A dilute two-dimensional Bose gas with a hard core and two repulsive steps

Spinless bosons fill the plane, with ħ = mass = 1 and a pair potential v(r) that is infinite for r < 0.8, 2.25 up to r = 0.9, 1 up to r = 1 and 0 beyond. We bound the ground-state energy per particle, e, in the thermodynamic limit, at the densities n = 0.0001, n = 2×10⁻¹⁰, n = 5×10⁻¹⁹ and n = 5×10⁻³⁹.

Bounds on e are rounded outwards (lower ones down, upper ones up), and the gaps between them come from the printed numbers. Each k² is rounded down.

Solve ∇²f = vf outwards, with I₀(κr) and K₀(κr), κ = √v: κ = 1.5 gives f′/f = 9.508 at r = 0.9 and κ = 1 gives f′/f = 4.558 at r = 1. Matching ln(r/a) gives the scattering length a = exp(−1/4.558) = 0.8030. Energies marked * are in units of the dilute limit, 2πn/|ln na²|.

Dyson's lemma. If −∇²f + vf = k²f has f > 0 and f′ ≥ 0 up to R, then integrating along rays in the other particles' Voronoi cells gives H ≥ k²X/2, where X counts the particles with a neighbour within R. The others form a packing, so their share is at most 2/(√3 nR²) (Thue), and e ≥ k²(1 − share)/2.

From above, take such an f with f′(b) just above 0, scaled to 1 from b on. Its product over pairs has e = (n/2)∫g(v − ½∇²ln f) (Jackson–Feenberg). The bracket is nonnegative, and as f ≤ 1 the pair distribution obeys g ≤ f²/(1 − h)², with h = n∫(1 − f²). So e ≤ e₂/(1 − h)², where e₂ = (n/2)∫(f′² + vf²).

Quantity | n = 0.0001 | n = 2×10⁻¹⁰ | n = 5×10⁻¹⁹ | n = 5×10⁻³⁹
na² | 0.0000645 | 1.29×10⁻¹⁰ | 3.22×10⁻¹⁹ | 3.22×10⁻³⁹
R | 150 | 110000 | 2.1×10⁹ | 2.1×10¹⁹
k² | 0.0000196 | 1.49×10⁻¹¹ | 2.16×10⁻²⁰ | 1.03×10⁻⁴⁰
packed share | 0.513 | 0.4771 | 0.5237 | 0.5237
e* ≥ | 0.0732 | 0.0705 | 0.0697 | 0.0692
b | 40 | 30000 | 6×10⁸ | 6×10¹⁸
h | 0.06708 | 0.0275 | 0.0140 | 0.00655
e₂* | 1.30429 | 1.1060 | 1.0545 | 1.02554
e* ≤ | 1.4986 | 1.1695 | 1.0847 | 1.0392

Cells (Lieb–Yngvason). In Neumann cells of side ℓ, keep a share η of the kinetic energy, with gap Δ = ηπ²/(2ℓ²), and turn the rest into UX, with U = (1 − η)k²/2. In the constant state |0⟩ of p particles, let q be the chance that a pair is within R, and q₀ ≤ 1 its value without walls. Then ⟨X⟩ ≥ x = p(q/q₀)(1 − (1 − q₀)^(p−1)), and counting pairs gives ⟨X²⟩/⟨X⟩ ≤ w = min(p, p(p − 1)q[2 + (p − 2)(4q₀ + (p − 3)q)]/x). Since X ≥ X|0⟩⟨0|X/⟨X⟩, the cell's energy Eₚ is at least the smaller root of E² − (Δ + Uw)E + ΔUx, and E₁ = 0. If Eₚ ≥ μp − c up to a p at which Eₚ ≥ μp, superadditivity extends that to all p, and e ≥ μ − c/(nℓ²). The tables show a few p, and their x, w and Eₚ* use unrounded inputs.

n = 0.0001: ℓ = 140, R = 46, k² = 0.000282 and η = 0.65 give Δ* = 2.51, U* = 0.758 and q = 0.2504. Take μ* = 0.2181.
p | 2 | 3 | 5
x | 0.5008 | 1.248 | 2.987
w | 2.000 | 3.000 | 5.000
Eₚ* | 0.2526 | 0.5625 | 1.092
Eₚ* − μ*p | −0.1836 | −0.0918 | 0.0015
The worst of all p ≤ 5 is p = 1, so e* ≥ 0.2181 − 0.2181/1.96, which certifies 0.106.

n = 2×10⁻¹⁰: ℓ = 100000, R = 33000, k² = 1.85×10⁻¹⁰ and η = 0.49 give Δ* = 4.38, U* = 0.855 and q = 0.2522. Take μ* = 0.3171.
p | 2 | 4 | 6
x | 0.5044 | 2.109 | 3.878
w | 2.000 | 4.000 | 6.000
Eₚ* | 0.3278 | 1.196 | 1.912
Eₚ* − μ*p | −0.3064 | −0.0724 | 0.0094
The worst of all p ≤ 6 is p = 1, so e* ≥ 0.3171 − 0.3171/2, which certifies 0.158.

n = 5×10⁻¹⁹: ℓ = 2×10⁹, R = 6.5×10⁸, k² = 2.39×10⁻¹⁹ and η = 0.34 give Δ* = 5.68, U* = 1.07 and q = 0.2459. Take μ* = 0.4025.
p | 2 | 4 | 6
x | 0.4917 | 2.080 | 3.854
w | 2.000 | 4.000 | 6.000
Eₚ* | 0.4027 | 1.492 | 2.419
Eₚ* − μ*p | −0.4023 | −0.118 | 0.004
The worst of all p ≤ 6 is p = 1, so e* ≥ 0.4025 − 0.4025/2, which certifies 0.201.

n = 5×10⁻³⁹: ℓ = 2.1×10¹⁹, R = 7×10¹⁸, k² = 9.52×10⁻⁴⁰ and η = 0.21 give Δ* = 6.63, U* = 1.06 and q = 0.2565. Take μ* = 0.4401.
p | 2 | 4 | 6
x | 0.5129 | 2.128 | 3.893
w | 2.000 | 4.000 | 6.000
Eₚ* | 0.4337 | 1.617 | 2.646
Eₚ* − μ*p | −0.4465 | −0.1434 | 0.0054
The worst of all p ≤ 6 is p = 2, so e* ≥ 0.4401 − 0.4465/2.205, which certifies 0.237.

Result | n = 0.0001 | n = 2×10⁻¹⁰ | n = 5×10⁻¹⁹ | n = 5×10⁻³⁹
e* ≥, cells reoptimized for Temple's Ux(Δ − Uw)/(Δ − Ux) | 0.0812 | 0.125 | 0.172 | 0.222
best gap/upper bound | 93% | 86% | 81% | 77%